Raising a lower bound with many small moment matrices: 5 electrons in 4 orbitals of the radical C[N]Cl with its N–Cl bond stretched to 2.85 Å

The radical CH₃ClN (SMILES C[N]Cl), with its N–Cl bond stretched from 1.66 to 2.85 Å. We keep 5 electrons in 4 atom-centred combinations of ROHF/6-31G* orbitals of the doublet, and freeze the other 28. They are 1 = sp(N), 2 = p(N→Cl), 3 = p(Cl→N), 4 = pz(N).

Let a_p and b_p remove an up and a down electron from orbital p, and E_pq = a_p†a_q + b_p†b_q. Then H = Σ h_pq E_pq + ½ Σ (pq|rs) (E_pq E_rs − δ_qr E_ps) is defined by these rounded integrals, with h_pq = h_qp and (pq|rs) = (qp|rs) = (rs|pq). Any others are set to zero. That can drop small repulsion integrals, apart from their mean field, which we add to h. With that and the rounding, this H is only a model of the active space. Energies are in millihartree.
h11 = −2810, h22 = −2383, h33 = −1400, h44 = −2377, h12 = −67, h13 = −25, h23 = −12
(11|11) = 784, (11|22) = 652, (11|33) = 211, (11|44) = 650, (22|22) = 687, (22|33) = 218, (22|44) = 618, (33|33) = 506, (33|44) = 201, (44|44) = 688
(12|12) = 108, (14|14) = 106, (23|23) = 3, (24|24) = 34
(11|12) = −6, (11|23) = −17, (22|12) = 14, (22|23) = −17, (33|12) = 28, (33|13) = −3, (44|12) = 2, (44|23) = −17
(12|13) = −4, (12|23) = 4, (14|24) = 4

E₀ is the lowest energy of this finite-basis H for 5 electrons with total spin 1/2. ⟨H⟩ is linear in the moments γ_pq = ⟨E_pq⟩ and Γ(pq|rs) = ⟨E_pq E_rs⟩ − δ_qr γ_ps, the spin-free one- and two-electron reduced density matrices (RDMs). As H is real, we can take the state to be real, with γ_pq = γ_qp and Γ(pq|rs) = Γ(rs|pq) = Γ(qp|sr). Minimizing ⟨H⟩ over all values of the moments that meet a chosen set of necessary conditions is a semidefinite program, and gives a lower bound (the variational 2-RDM method, or bootstrap).

Our operators are the excitations E_pq, the triplet excitations M_pq = √6 b_p†a_q, the singlet pairs S_pq = b_q a_p + b_p a_q, the triplet pairs T_pq = √6 a_q a_p, the hole pairs S† and T†, and c_p = √2 a_p and c†. The square roots only clear fractions. Averaging a state over all directions of its spin leaves γ and Γ unchanged, so we always do so, for trial states too. Then γ and Γ determine the averages of our operators' products, through ⟨a_p†a_q⟩ = γ_pq/2, ⟨a_p†b_r†b_s a_q⟩ = [2Γ(pq|rs) + Γ(ps|rq)]/6 and ⟨a_p†a_r†a_s a_q⟩ = [Γ(pq|rs) − Γ(ps|rq)]/6, and the same with a and b exchanged.

The N-representability conditions that we impose are:
- Sum rules, two for the number of electrons and one for the total spin: Σ γ_pp = 5, Σ_r Γ(pq|rr) = 4γ_pq and Σ Γ(pq|qp) = −4.
- The square O†O has ⟨O†O⟩ ≥ 0 for every real combination O of the operators in a chosen basis, so that their moment matrix ⟨A†B⟩ is positive semidefinite. It has a block for each type of operator, and the constant 1 counts as type E. Complete blocks give the P (S, T), Q (S†, T†) and G (E, M) conditions.

For a cubic operator O, the three-body terms cancel in the anticommutator {O†, O} = O†O + OO†, which we take as its square. So ⟨{O†, O}⟩ ≥ 0 is one more condition on the same moments (Erdahl). Cubic operators in the basis get blocks of their own, with entries ⟨{A†, B}⟩. The blocks Ec and Ma hold the products E_pq c_r (spin 1/2) and M_pq a_r (spin 3/2), and if complete they give the T2 condition. Sc and Ta hold S_pq c_r (spin 1/2) and T_pq a_r (spin 3/2), and give T1. Not all are independent, as S_pq c_r + S_qr c_p + S_rp c_q = 0.

This H is small enough to diagonalize, so we do that first. To make a trial state, we take the main kets of the exact lowest state, and optimize and round their amplitudes. This trial state, which we don't normalize, gives an upper bound. In its kets, pq creates the singlet pair a_p†b_q† + a_q†b_p†, pp creates a_p†b_p†, and a lone p creates a_p†.
ψ = 200|11 23 4⟩ + 130|11 33 4⟩ + 59|11 24 3⟩ + 34|11 22 4⟩ − 17|22 33 4⟩ − 13|13 22 4⟩ − 6|12 33 4⟩ − 5|14 22 3⟩
Its energy is U ≈ −7233.298. The orbitals hold 1.99, 0.81, 1.20 and 1.00 electrons. By the gap we mean U minus the lower bound, and by a gain or loss a rise or fall of the lower bound. We also use E₀ to judge our progress and decide when to stop.

We start with every linear and quadratic operator in the basis. The bound is then −7236.43.

Small matrices are cheaper than large ones, so instead of enlarging that basis we now choose small sets of operators of one type, and require each set's own moment matrix to be positive semidefinite. Sets may overlap. A step can start a new set, extend one, or merge two, and its cost is the number of new entries below the diagonal. At each step we look for moves that would rule out the current minimizer, and shortlist them by cheap estimates that use ψ. We try each candidate by solving again, and keep the one that gains most for its cost. Those that we show or work through are picked afterwards: the best of each sort of move, and a random sample of the others. Choices are made before rounding, and ties or very near ties are broken arbitrarily. Gains, losses and computed bounds follow from the rounded gaps, so a very small gain or loss shows as zero. Moments, matrix entries, weights and other diagnostics are each rounded from unrounded values, so they can disagree in the last digits, or show as zero when small. Numbers are computed in floating point unless they are called proved. Proved bounds are rounded outwards, and the windows between them come from the printed numbers. By the minimizer we mean the optimal moments, taken near their analytic centre if they aren't unique.

Steps 1 to 9, showing only what we keep:
step | gap | choice | cost | gain
1 | 3.13 | start {M22a4, M33a4} | 1 | 2.25
2 | 0.877 | add M11a4 to {M22a4, M33a4} | 2 | 0.281
3 | 0.596 | start {S23c4, S24c3} | 1 | 0.064
4 | 0.532 | start {E11c4, E14c1} | 1 | 0.013
5 | 0.519 | add S22c4 to {S23c4, S24c3} | 2 | 0.010
6 | 0.509 | add E34c1 to {E11c4, E14c1} | 2 | 0.010
7 | 0.499 | add E12c4 to {E11c4, E14c1, E34c1} | 3 | 0.007
8 | 0.492 | add E14c3 to {E11c4, E12c4, E14c1, E34c1} | 4 | 0.010
9 | 0.482 | add E24c1 to {E11c4, E12c4, E14c1, E14c3, E34c1} | 5 | 0.023

The dual solution is a certificate: it writes ⟨H⟩ as the bound plus nonnegative terms, such as weighted squares. A term's slack is its value in ψ, so the slacks add up to the gap and show where the bound, or ψ, falls short. In a tight certificate, an operator's square can therefore have a large weight only if the operator nearly annihilates ψ. A certificate's split into squares isn't unique, so squares that we quote in different places can come from different splits.

Step 10. The gap is 0.459. We try 18 candidates, and show 5.
Slack in each block or other part of the certificate, leaving out any that rounds to zero: E 0.121, M 0.139, S 0.080, S† 0.010, Ec 0.069, Ma 0.007, Sc 0.033.
Terms with most slack, taking at most one from each block: the square of M13 − 0.34 M12 + 0.13 M23 + 0.12 M33 + … with weight 42 has 0.11; the square of S33 − 0.95 S23 + 0.92 S22 + 0.4 S44 + … with weight 5.1 has 0.08.
The minimizer has Γ(34|43) = −0.154 (−0.164 in ψ; coefficient 0 in ⟨H⟩). For A = M33a4, B = M22a4, C = M11a4 and D = M23a4,
⟨{A†, A}⟩ = 3γ33 − 3Γ(33|33) − Γ(33|44) − 2Γ(34|43) = 1.43785
⟨{A†, B}⟩ = −Γ(22|33) − 2Γ(23|32) = −2.05436, ⟨{B†, B}⟩ = 3γ22 − 3Γ(22|22) − Γ(22|44) − 2Γ(24|42) = 2.94623
⟨{A†, C}⟩ = −Γ(11|33) − 2Γ(13|31) = −0.00820, ⟨{B†, C}⟩ = −Γ(11|22) − 2Γ(12|21) = −0.00185, ⟨{C†, C}⟩ = 3γ11 − 3Γ(11|11) − Γ(11|44) − 2Γ(14|41) = 0.01674
⟨{A†, D}⟩ = 3γ23 − 3Γ(23|33) − 2Γ(23|44) − Γ(24|43) = −0.4936, ⟨{B†, D}⟩ = −3Γ(22|23) + Γ(23|44) − Γ(24|43) = 0.6921, ⟨{C†, D}⟩ = −Γ(11|23) − 2Γ(12|31) = −0.0045, ⟨{D†, D}⟩ = 3γ22 − 2Γ(22|33) − 2Γ(22|44) − Γ(23|32) − Γ(24|42) + Γ(33|44) − Γ(34|43) = 0.67
So O = A + 0.69B + 0.6C + 0.03D has ⟨{O†, O}⟩ = −0.00033, against 0.00066 in ψ.
candidate | a violated O | ⟨{O†, O}⟩ | in ψ | cost | gain
add E14c2 to {E11c4, E12c4, E14c1, E14c3, E24c1, E34c1} | E14c1 + 0.5 E11c4 + 0.1 E24c1 + 0.07 E14c3 + 0.06 E34c1 + 0.05 E14c2 | −0.00062 | 0.0020 | 6 | 0.019
add E21c4 to {E11c4, E12c4, E14c1, E14c3, E24c1, E34c1} | (no short one found with round coefficients and a sizeable violation) | – | – | 6 | 0.011
add M23a4 to {M11a4, M22a4, M33a4} | M33a4 + 0.69 M22a4 + 0.6 M11a4 + 0.03 M23a4 | −0.00033 | 0.00066 | 3 | 0.001
start {S11c3, S22c3, S23c1, S33c2} | S33c2 + 0.7 S22c3 + 0.1 S11c3 + 0.1 S23c1 | −0.010 | 0.0048 | 6 | 0.016
start {S24c3, S34c1, S34c2} | S24c3 − 0.3 S34c2 + 0.04 S34c1 | −0.0018 | 0.015 | 3 | 0.001
We add E14c2 to {E11c4, E12c4, E14c1, E14c3, E24c1, E34c1}.

Step 11. The gap is 0.440. We try 17 candidates, and show 7.
candidate | a violated O | ⟨{O†, O}⟩ | in ψ | cost | gain
add M31a4 to {M11a4, M22a4, M33a4} | (no short one found with round coefficients and a sizeable violation) | – | – | 3 | 0.001
add M42a3 to {M11a4, M22a4, M33a4} | M33a4 + 0.7 M22a4 + 0.55 M11a4 − 0.1 M42a3 | −0.00030 | 0.00033 | 3 | 0.008
add S11c4 to {S22c4, S23c4, S24c3} | S24c3 + 0.23 S23c4 + 0.02 S11c4 | −0.0016 | 0.0091 | 3 | 0.006
add S12c4 to {S22c4, S23c4, S24c3} | S24c3 + 0.23 S23c4 − 0.01 S12c4 | −0.000039 | 0.010 | 3 | 0.001
add S14c2 to {S22c4, S23c4, S24c3} | S24c3 + 0.23 S23c4 + 0.01 S14c2 | −0.000064 | 0.010 | 3 | 0.001
add S34c1 to {S22c4, S23c4, S24c3} | S24c3 + 0.23 S23c4 + 0.03 S34c1 | −0.0017 | 0.0091 | 3 | 0.006
start {S11c3, S22c3, S23c1, S33c2} | S33c2 + 0.6 S22c3 + 0.1 S11c3 + 0.07 S23c1 | −0.0089 | 0.0040 | 6 | 0.015
We add M42a3 to {M11a4, M22a4, M33a4}.

Step 12. The gap is 0.432. We try 17 candidates, and show 6.
The minimizer has Γ(24|42) = −0.724 (−0.712 in ψ; coefficient 34 in ⟨H⟩, counting every term with this moment). For A = S24c3, B = S34c2, C = S14c2 and D = S14c3,
⟨{A†, A}⟩ = 4 − 2γ22 − 2γ33 − 2γ44 + Γ(22|33) + 2Γ(22|44) + 2Γ(24|42) + Γ(33|44) = 0.1510
⟨{A†, B}⟩ = −2 + γ22 + γ33 + γ44 − Γ(22|44) + Γ(23|32) − Γ(24|42) − Γ(33|44) − Γ(34|43) = 0.5031, ⟨{B†, B}⟩ = 4 − 2γ22 − 2γ33 − 2γ44 + Γ(22|33) + Γ(22|44) + 2Γ(33|44) + 2Γ(34|43) = 1.678
⟨{A†, C}⟩ = γ13 + Γ(12|23) − Γ(13|44) − Γ(14|43) = −0.019, ⟨{B†, C}⟩ = −2γ13 + Γ(13|22) + 2Γ(13|44) + 2Γ(14|43) = −0.029, ⟨{C†, C}⟩ = 4 − 2γ11 − 2γ22 − 2γ44 + Γ(11|22) + 2Γ(11|44) + 2Γ(14|41) + Γ(22|44) = 0.80
⟨{A†, D}⟩ = −2γ12 + Γ(12|33) + 2Γ(12|44) + 2Γ(14|42) = 0.034, ⟨{B†, D}⟩ = γ12 − Γ(12|44) + Γ(13|32) − Γ(14|42) = −0.082, ⟨{C†, D}⟩ = −2γ23 + Γ(11|23) + Γ(23|44) = 0.68, ⟨{D†, D}⟩ = 4 − 2γ11 − 2γ33 − 2γ44 + Γ(11|33) + 2Γ(11|44) + 2Γ(14|41) + Γ(33|44) = 1.18
So O = A − 0.3B + 0.1C − 0.1D has ⟨{O†, O}⟩ = −0.0074, against 0.011 in ψ.
candidate | a violated O | ⟨{O†, O}⟩ | in ψ | cost | gain
add E21c4 to {E11c4, E12c4, E14c1, E14c2, E14c3, E24c1, E34c1} | E14c1 + 0.5 E11c4 + 0.06 E14c3 + 0.04 E14c2 + 0.017 E21c4 + 0.013 E34c1 | −0.000077 | 0.0014 | 7 | 0.014
add S11c4 to {S22c4, S23c4, S24c3} | S24c3 + 0.23 S23c4 + 0.02 S11c4 | −0.0016 | 0.0091 | 3 | 0.004
add S13c4 to {S22c4, S23c4, S24c3} | S24c3 + 0.23 S23c4 − 0.01 S13c4 | −0.00014 | 0.010 | 3 | 0.000
add S34c1 to {S22c4, S23c4, S24c3} | S24c3 + 0.23 S23c4 + 0.03 S34c1 | −0.0017 | 0.0091 | 3 | 0.004
start {S11c3, S22c3, S23c1, S33c2} | S33c2 + 0.7 S22c3 + 0.1 S11c3 + 0.1 S23c1 | −0.012 | 0.0048 | 6 | 0.020
start {S14c2, S14c3, S24c3, S34c2} | S24c3 − 0.3 S34c2 + 0.1 S14c2 − 0.1 S14c3 | −0.0074 | 0.011 | 6 | 0.010
We start {S11c3, S22c3, S23c1, S33c2}.

Step 13. The gap is 0.412. We try 18 candidates, and show 6.
candidate | a violated O | ⟨{O†, O}⟩ | in ψ | cost | gain
add E21c4 to {E11c4, E12c4, E14c1, E14c2, E14c3, E24c1, E34c1} | E14c1 + 0.5 E11c4 + 0.06 E14c3 + 0.04 E14c2 + 0.02 E21c4 + 0.01 E34c1 | −0.00014 | 0.0015 | 7 | 0.016
add S13c2 to {S11c3, S22c3, S23c1, S33c2} | S33c2 + 0.4 S22c3 − 0.12 S13c2 + 0.08 S11c3 | −0.00046 | 0.0053 | 4 | 0.002
add S22c1 to {S11c3, S22c3, S23c1, S33c2} | S22c1 − 0.5 S22c3 − 0.23 S23c1 | −0.0046 | 0.0032 | 4 | 0.006
add S44c2 to {S11c3, S22c3, S23c1, S33c2} | S33c2 + 0.7 S22c3 + 0.6 S44c2 + 0.1 S11c3 + 0.08 S23c1 | −0.0070 | 0.0035 | 4 | 0.017
add S44c3 to {S11c3, S22c3, S23c1, S33c2} | S33c2 + 0.7 S44c3 + 0.6 S22c3 + 0.1 S11c3 + 0.1 S23c1 | −0.013 | 0.0062 | 4 | 0.029
start {S14c2, S14c3, S24c3, S34c2} | S24c3 − 0.3 S34c2 + 0.1 S14c2 − 0.1 S14c3 | −0.0080 | 0.011 | 6 | 0.029
We add S44c3 to {S11c3, S22c3, S23c1, S33c2}.

Step 14. The gap is 0.383. We try 18 candidates, and show 6.
For A = S22c1, B = S33c1 and C = S11c2,
⟨{A†, A}⟩ = 8 − 4γ11 − 8γ22 + 4Γ(11|22) + 4Γ(22|22) = 0.1185
⟨{A†, B}⟩ = 4Γ(23|23) = 0.431, ⟨{B†, B}⟩ = 8 − 4γ11 − 8γ33 + 4Γ(11|33) + 4Γ(33|33) = 1.64
⟨{A†, C}⟩ = 4γ12 − 4Γ(11|12) − 4Γ(12|22) = −0.204, ⟨{B†, C}⟩ = −4Γ(13|23) = −0.02, ⟨{C†, C}⟩ = 8 − 8γ11 − 4γ22 + 4Γ(11|11) + 4Γ(11|22) = 3.19
So O = A − 0.26B + 0.06C has ⟨{O†, O}⟩ = −0.0071, against 0.0014 in ψ.
candidate | a violated O | ⟨{O†, O}⟩ | in ψ | cost | gain
add S14c3 to {S22c4, S23c4, S24c3} | S24c3 + 0.23 S23c4 − 0.04 S14c3 | −0.0019 | 0.0094 | 3 | 0.013
add S33c1 to {S11c3, S22c3, S23c1, S33c2, S44c3} | S33c1 − 0.75 S23c1 + 0.2 S22c3 + 0.05 S11c3 | −0.0031 | 0.0020 | 5 | 0.008
start {E41c2, E41c3, E42c3, E43c2} | E42c3 − 0.3 E43c2 + 0.1 E41c2 − 0.1 E41c3 | −0.0017 | 0.011 | 6 | 0.003
start {S11c2, S22c1, S23c1} | S22c1 − 0.2 S23c1 + 0.07 S11c2 | −0.0094 | 0.00032 | 3 | 0.011
start {S11c2, S22c1, S33c1} | S22c1 − 0.26 S33c1 + 0.06 S11c2 | −0.0071 | 0.0014 | 3 | 0.008
start {S14c2, S14c3, S24c3, S34c2} | S24c3 − 0.3 S34c2 + 0.1 S14c2 − 0.1 S14c3 | −0.0083 | 0.011 | 6 | 0.032
We start {S14c2, S14c3, S24c3, S34c2}.

Step 15. The gap is 0.351. We try 18 candidates, and show 8.
candidate | a violated O | ⟨{O†, O}⟩ | in ψ | cost | gain
add M23a4 to {M11a4, M22a4, M33a4, M42a3} | M33a4 + 0.68 M22a4 + 0.5 M11a4 + 0.1 M23a4 | −0.0024 | 0.0053 | 4 | 0.002
add M32a4 to {M11a4, M22a4, M33a4, M42a3} | M33a4 + 0.68 M22a4 + 0.5 M11a4 + 0.1 M32a4 | −0.0025 | 0.0053 | 4 | 0.002
add S33c1 to {S11c3, S22c3, S23c1, S33c2, S44c3} | S33c1 − 0.78 S23c1 − 0.5 S33c2 | −0.0027 | 0.0011 | 5 | 0.016
add S11c4 to {S14c2, S14c3, S24c3, S34c2} | S24c3 − 0.3 S34c2 + 0.1 S14c2 − 0.1 S14c3 + 0.02 S11c4 | −0.0023 | 0.0087 | 4 | 0.012
add S12c4 to {S14c2, S14c3, S24c3, S34c2} | S24c3 − 0.3 S34c2 + 0.27 S14c2 + 0.15 S12c4 − 0.15 S14c3 | −0.0029 | 0.0091 | 4 | 0.013
start {S11c2, S11c3, S22c1, S33c1} | S22c1 − 0.26 S33c1 + 0.08 S11c2 − 0.02 S11c3 | −0.0038 | 0.00021 | 6 | 0.003
start {S22c1, S22c3, S33c1} | S22c1 − 0.6 S22c3 − 0.3 S33c1 | −0.0034 | 0.0030 | 3 | 0.006
start {S22c4, S24c3, S33c4} | S24c3 − 0.4 S22c4 + 0.4 S33c4 | −0.067 | 0.017 | 3 | 0.002
We add S33c1 to {S11c3, S22c3, S23c1, S33c2, S44c3}.

Step 16. The gap is 0.335. We try 18 candidates, and show 7.
Terms with most slack: the square of M13 − 0.72 M12 + 0.15 M23 + 0.14 M11 + … with weight 36 has 0.08; the square of S24c3 − 0.3 S34c2 − 0.11 S14c3 + 0.1 S14c2 with weight 6.1 has 0.07; the square of E14c1 + 0.5 E11c4 + 0.07 E14c3 + 0.05 E14c2 + … with weight 40 has 0.06.
candidate | a violated O | ⟨{O†, O}⟩ | in ψ | cost | gain
add E21c4 to {E11c4, E12c4, E14c1, E14c2, E14c3, E24c1, E34c1} | (no short one found with round coefficients and a sizeable violation) | – | – | 7 | 0.017
add E22c4 to {E11c4, E12c4, E14c1, E14c2, E14c3, E24c1, E34c1} | (no short one found with round coefficients and a sizeable violation) | – | – | 7 | 0.003
add M32a4 to {M11a4, M22a4, M33a4, M42a3} | M33a4 + 0.68 M22a4 + 0.5 M11a4 + 0.1 M32a4 | −0.0031 | 0.0053 | 4 | 0.004
add S12c4 to {S14c2, S14c3, S24c3, S34c2} | S24c3 + 0.3 S14c2 − 0.3 S34c2 + 0.2 S12c4 − 0.15 S14c3 | −0.0028 | 0.010 | 4 | 0.020
add S22c4 to {S14c2, S14c3, S24c3, S34c2} | S24c3 − 0.3 S34c2 − 0.1 S14c3 − 0.09 S22c4 + 0.08 S14c2 | −0.0046 | 0.017 | 4 | 0.004
add S22c1 to {S11c3, S22c3, S23c1, S33c1, S33c2, S44c3} | S22c1 − 0.6 S22c3 − 0.24 S23c1 | −0.0068 | 0.0028 | 6 | 0.020
start {S11c2, S22c1, S23c1} | S22c1 − 0.2 S23c1 + 0.07 S11c2 | −0.0083 | 0.00032 | 3 | 0.023
We start {S11c2, S22c1, S23c1}.

Step 17. The gap is 0.312. We try 18 candidates, and show 8.
The minimizer has Γ(34|43) = −0.154 (−0.164 in ψ; coefficient 0 in ⟨H⟩) and Γ(24|43) = −0.420 (−0.443 in ψ; coefficient 0 in ⟨H⟩). For A = M33a4, B = M22a4, C = M11a4 and D = M32a4,
⟨{A†, A}⟩ = 3γ33 − 3Γ(33|33) − Γ(33|44) − 2Γ(34|43) = 1.4414
⟨{A†, B}⟩ = −Γ(22|33) − 2Γ(23|32) = −2.0568, ⟨{B†, B}⟩ = 3γ22 − 3Γ(22|22) − Γ(22|44) − 2Γ(24|42) = 2.9441
⟨{A†, C}⟩ = −Γ(11|33) − 2Γ(13|31) = −0.0074, ⟨{B†, C}⟩ = −Γ(11|22) − 2Γ(12|21) = −0.0018, ⟨{C†, C}⟩ = 3γ11 − 3Γ(11|11) − Γ(11|44) − 2Γ(14|41) = 0.0169
⟨{A†, D}⟩ = −3Γ(23|33) + Γ(23|44) − Γ(24|43) = −0.513, ⟨{B†, D}⟩ = 3γ23 − 3Γ(22|23) − 2Γ(23|44) − Γ(24|43) = 0.680, ⟨{C†, D}⟩ = −Γ(11|23) − 2Γ(12|31) = −0.004, ⟨{D†, D}⟩ = 3γ33 − 2Γ(22|33) + Γ(22|44) − Γ(23|32) − Γ(24|42) − 2Γ(33|44) − Γ(34|43) = 0.66
So O = A + 0.68B + 0.5C + 0.1D has ⟨{O†, O}⟩ = −0.0028, against 0.0053 in ψ.
candidate | a violated O | ⟨{O†, O}⟩ | in ψ | cost | gain
merge {S11c3, S22c3, S23c1, S33c1, S33c2, S44c3} and {S11c2, S22c1, S23c1} | S22c1 − 0.73 S33c1 + 0.36 S23c1 + 0.1 S11c2 − 0.05 S11c3 | −0.0016 | 0.0014 | 10 | 0.007
add E22c4 to {E11c4, E12c4, E14c1, E14c2, E14c3, E24c1, E34c1} | (no short one found with round coefficients and a sizeable violation) | – | – | 7 | 0.002
add M32a4 to {M11a4, M22a4, M33a4, M42a3} | M33a4 + 0.68 M22a4 + 0.5 M11a4 + 0.1 M32a4 | −0.0028 | 0.0053 | 4 | 0.003
add S11c4 to {S14c2, S14c3, S24c3, S34c2} | S24c3 − 0.3 S34c2 + 0.1 S14c2 − 0.1 S14c3 + 0.02 S11c4 | −0.0022 | 0.0087 | 4 | 0.012
add S12c4 to {S14c2, S14c3, S24c3, S34c2} | S24c3 + 0.3 S14c2 − 0.3 S34c2 + 0.2 S12c4 − 0.15 S14c3 | −0.0026 | 0.010 | 4 | 0.016
add S33c4 to {S14c2, S14c3, S24c3, S34c2} | S24c3 − 0.3 S34c2 + 0.1 S14c2 − 0.1 S14c3 + 0.09 S33c4 | −0.0047 | 0.016 | 4 | 0.003
add S44c1 to {S11c3, S22c3, S23c1, S33c1, S33c2, S44c3} | S33c1 − 0.75 S23c1 + 0.3 S44c1 + 0.25 S22c3 + 0.05 S11c3 | −0.0011 | 0.0020 | 6 | 0.003
start {S22c4, S24c3, S33c4} | S24c3 − 0.5 S22c4 + 0.5 S33c4 | −0.080 | 0.025 | 3 | 0.003
We add S12c4 to {S14c2, S14c3, S24c3, S34c2}.

Step 18. The gap is 0.296. We try 18 candidates, and show 9.
candidate | a violated O | ⟨{O†, O}⟩ | in ψ | cost | gain
merge {S11c3, S22c3, S23c1, S33c1, S33c2, S44c3} and {S11c2, S22c1, S23c1} | S22c1 − 0.73 S33c1 + 0.36 S23c1 + 0.1 S11c2 − 0.05 S11c3 | −0.0027 | 0.0014 | 10 | 0.005
add E21c4 to {E11c4, E12c4, E14c1, E14c2, E14c3, E24c1, E34c1} | (no short one found with round coefficients and a sizeable violation) | – | – | 7 | 0.017
add E31c4 to {E11c4, E12c4, E14c1, E14c2, E14c3, E24c1, E34c1} | (no short one found with round coefficients and a sizeable violation) | – | – | 7 | 0.003
add S22c1 to {S11c3, S22c3, S23c1, S33c1, S33c2, S44c3} | S22c1 − 0.82 S33c1 − 0.6 S22c3 + 0.4 S23c1 + 0.4 S33c2 | −0.0026 | 0.0027 | 6 | 0.002
add S44c2 to {S11c3, S22c3, S23c1, S33c1, S33c2, S44c3} | S33c2 + 0.7 S22c3 + 0.5 S44c3 + 0.3 S44c2 + 0.1 S11c3 + 0.1 S33c1 | −0.0010 | 0.0036 | 6 | 0.003
add S44c1 to {S11c2, S22c1, S23c1} | S22c1 − 0.2 S23c1 + 0.2 S44c1 + 0.07 S11c2 | −0.00055 | 0.00032 | 3 | 0.002
add S11c4 to {S12c4, S14c2, S14c3, S24c3, S34c2} | S24c3 − 0.3 S34c2 + 0.24 S14c2 − 0.14 S14c3 + 0.13 S12c4 + 0.02 S11c4 | −0.0016 | 0.0073 | 5 | 0.010
add S13c4 to {S12c4, S14c2, S14c3, S24c3, S34c2} | S24c3 + 0.34 S14c2 − 0.3 S34c2 + 0.26 S12c4 − 0.16 S14c3 − 0.06 S13c4 | −0.0017 | 0.0089 | 5 | 0.004
start {E42c2, E42c3, E43c3} | E42c3 + 0.8 E42c2 − 0.8 E43c3 | −0.036 | 0.017 | 3 | 0.001
We add E21c4 to {E11c4, E12c4, E14c1, E14c2, E14c3, E24c1, E34c1}.

Step 19. The gap is 0.279. We try 18 candidates, and show 6.
candidate | a violated O | ⟨{O†, O}⟩ | in ψ | cost | gain
merge {S11c3, S22c3, S23c1, S33c1, S33c2, S44c3} and {S11c2, S22c1, S23c1} | S22c1 − 0.26 S33c1 + 0.08 S11c2 − 0.02 S11c3 | −0.0011 | 0.00021 | 10 | 0.004
add E31c4 to {E11c4, E12c4, E14c1, E14c2, E14c3, E21c4, E24c1, E34c1} | (no short one found with round coefficients and a sizeable violation) | – | – | 8 | 0.049
add S22c1 to {S11c3, S22c3, S23c1, S33c1, S33c2, S44c3} | S22c1 − 0.8 S33c1 − 0.6 S22c3 + 0.42 S33c2 + 0.4 S23c1 | −0.0024 | 0.0030 | 6 | 0.002
add S22c4 to {S12c4, S14c2, S14c3, S24c3, S34c2} | S24c3 − 0.3 S34c2 + 0.25 S14c2 + 0.15 S12c4 − 0.14 S14c3 − 0.07 S22c4 | −0.0029 | 0.012 | 5 | 0.001
start {M23a4, M32a4, M33a4} | M23a4 + M32a4 + 0.7 M33a4 | −0.032 | 0.015 | 3 | 0.000
start {S22c4, S24c3, S33c4} | S24c3 − 0.4 S22c4 + 0.4 S33c4 | −0.046 | 0.017 | 3 | 0.001
We add E31c4 to {E11c4, E12c4, E14c1, E14c2, E14c3, E21c4, E24c1, E34c1}.

Step 20. The gap is 0.230. We try 22 candidates, and show 7.
Terms with most slack: the square of M13 − 0.99 M12 + 0.37 M11 − 0.14 M32 + … with weight 28 has 0.07; the square of S33c1 − 0.72 S23c1 + 0.54 S22c3 + 0.39 S33c2 + … with weight 13 has 0.06; the square of S24c3 − 0.31 S34c2 + 0.25 S14c2 − 0.14 S14c3 + … with weight 6.5 has 0.06.
candidate | a violated O | ⟨{O†, O}⟩ | in ψ | cost | gain
merge {S11c3, S22c3, S23c1, S33c1, S33c2, S44c3} and {S11c2, S22c1, S23c1} | S22c1 − 0.26 S33c1 + 0.08 S11c2 − 0.02 S11c3 | −0.0012 | 0.00021 | 10 | 0.005
add S12c3 to {S11c3, S22c3, S23c1, S33c1, S33c2, S44c3} | S33c1 − 0.78 S23c1 + 0.39 S22c3 − 0.08 S12c3 + 0.06 S11c3 | −0.00013 | 0.0021 | 6 | 0.002
add S33c1 to {S11c2, S22c1, S23c1} | S22c1 − 0.13 S33c1 − 0.1 S23c1 + 0.06 S11c2 | −0.00013 | 0.00071 | 3 | 0.001
add S11c4 to {S12c4, S14c2, S14c3, S24c3, S34c2} | S24c3 − 0.3 S34c2 + 0.23 S14c2 − 0.13 S14c3 + 0.12 S12c4 + 0.02 S11c4 | −0.0016 | 0.0071 | 5 | 0.012
start {E42c2, E42c3, E43c1, E43c3} | E42c3 + 0.8 E42c2 − 0.8 E43c3 + 0.04 E43c1 | −0.011 | 0.014 | 6 | 0.000
start {E42c2, E42c3, E43c3} | E42c3 + 0.8 E42c2 − 0.8 E43c3 | −0.0076 | 0.017 | 3 | 0.000
start {S22c1, S22c3, S33c1} | S22c1 − 0.6 S22c3 − 0.31 S33c1 | −0.00056 | 0.0028 | 3 | 0.000
We add S11c4 to {S12c4, S14c2, S14c3, S24c3, S34c2}.

Step 21. The gap is 0.218. We try 22 candidates, and show 6.
The minimizer has Γ(24|43) = −0.437 (−0.443 in ψ; coefficient 0 in ⟨H⟩) and Γ(24|42) = −0.718 (−0.712 in ψ; coefficient 34 in ⟨H⟩). For A = S24c3, B = S22c4 and C = S33c4,
⟨{A†, A}⟩ = 4 − 2γ22 − 2γ33 − 2γ44 + Γ(22|33) + 2Γ(22|44) + 2Γ(24|42) + Γ(33|44) = 0.164
⟨{A†, B}⟩ = 2γ23 − 2Γ(22|23) + 2Γ(24|43) = 0.205, ⟨{B†, B}⟩ = 8 − 8γ22 − 4γ44 + 4Γ(22|22) + 4Γ(22|44) = 0.90
⟨{A†, C}⟩ = 2γ23 − 2Γ(23|33) − 2Γ(23|44) − 2Γ(24|43) = −0.202, ⟨{B†, C}⟩ = 4Γ(23|23) = 0.432, ⟨{C†, C}⟩ = 8 − 8γ33 − 4γ44 + 4Γ(33|33) + 4Γ(33|44) = 0.89
So O = A − 0.4B + 0.4C has ⟨{O†, O}⟩ = −0.013, against 0.017 in ψ.
candidate | a violated O | ⟨{O†, O}⟩ | in ψ | cost | gain
merge {S11c3, S22c3, S23c1, S33c1, S33c2, S44c3} and {S11c2, S22c1, S23c1} | S22c1 − 0.26 S33c1 + 0.08 S11c2 − 0.02 S11c3 | −0.0012 | 0.00021 | 10 | 0.005
add S33c4 to {S22c4, S23c4, S24c3} | S24c3 − 0.4 S22c4 + 0.4 S33c4 | −0.013 | 0.017 | 3 | 0.000
add S22c1 to {S11c3, S22c3, S23c1, S33c1, S33c2, S44c3} | S22c1 − 0.85 S33c1 − 0.6 S22c3 + 0.42 S23c1 + 0.4 S33c2 | −0.0036 | 0.0028 | 6 | 0.004
add S13c4 to {S11c4, S12c4, S14c2, S14c3, S24c3, S34c2} | (no short one found with round coefficients and a sizeable violation) | – | – | 6 | 0.002
start {S22c1, S22c3, S33c1} | S22c1 − 0.6 S22c3 − 0.31 S33c1 | −0.00045 | 0.0028 | 3 | 0.000
start {S22c1, S22c3, S33c1, S33c2} | S22c1 − 0.6 S22c3 − 0.3 S33c1 + 0.2 S33c2 | −0.0010 | 0.0027 | 6 | 0.001
We add S22c1 to {S11c3, S22c3, S23c1, S33c1, S33c2, S44c3}.

Steps 22 and 23, showing only what we keep:
step | gap | choice | cost | gain
22 | 0.214 | add S12c3 to {S11c3, S22c1, S22c3, S23c1, S33c1, S33c2, S44c3} | 7 | 0.004
23 | 0.210 | add S13c4 to {S11c4, S12c4, S14c2, S14c3, S24c3, S34c2} | 6 | 0.002

We stop here to keep the program small. We end with 6 sets and 97 entries, for which the bound is −7233.506 and the gap is 0.208:
set | loss if removed
E11c4, E12c4, E14c1, E14c2, E14c3, E21c4, E24c1, E31c4, E34c1 | 0.209
M11a4, M22a4, M33a4, M42a3 | 0.058
S22c4, S23c4, S24c3 | 0.000
S11c2, S22c1, S23c1 | 0.005
S11c3, S12c3, S22c1, S22c3, S23c1, S33c1, S33c2, S44c3 | 0.144
S11c4, S12c4, S13c4, S14c2, S14c3, S24c3, S34c2 | 0.078
Merging all the sets of each type would take 195 entries and leave a gap of 0.204.

Completing every cubic block would leave a gap of 0.038.

The sum-of-squares certificate for the conditions that we chose, rounded to rational numbers and verified in exact arithmetic, proves E₀ ≥ −7233.507. These are some of its main squares:
weight | operator | slack
170 | S33† + 0.21 S23† − 0.04 S12† + … | 0.0002
43 | E14c1 + 0.5 E11c4 + 0.08 E34c1 + 0.08 E14c3 + … | 0.003
17 | M33a4 + 0.7 M22a4 + 0.51 M11a4 + … | 0.005
14 | S33c1 − 0.73 S23c1 + 0.66 S22c3 + 0.36 S33c2 + … | 0.054
8.2 | S24c3 − 0.31 S34c2 + 0.23 S14c2 − 0.13 S14c3 + … | 0.054
5.2 | S22c1 − 0.2 S23c1 + 0.06 S11c2 | 0.001
To see why S33c1 and S23c1 go together, note that S33c1|11 33 4⟩ = S23c1|11 23 4⟩. These kets have amplitudes 130 and 200 in ψ, so they cancel in S33c1 − 0.65 S23c1. Its square averages to 0.045 in ψ, against 1.7 for S33c1 alone.
Note that S24c3|11 23 4⟩ = S34c2|11 23 4⟩ and S24c3|11 24 3⟩ = −2 S34c2|11 23 4⟩. In ψ, |11 23 4⟩ and |11 24 3⟩ have amplitudes 200 and 59, so they cancel in S24c3 − 0.41 S34c2. Its square averages to 0.034 in ψ, against 0.17 for S24c3 alone.
Note that S22c1|11 22 4⟩ = S23c1|11 23 4⟩. These kets have amplitudes 34 and 200 in ψ, so they cancel in S22c1 − 0.17 S23c1. Its square averages to 0.016 in ψ, against 0.13 for S22c1 alone.

With the trial state, we have proved −7233.507 ≤ E₀ ≤ −7233.298, a window of 0.209. Our earlier diagonalization gave E₀ ≈ −7233.336, so the lower bound is off by 0.171 and the upper by 0.038.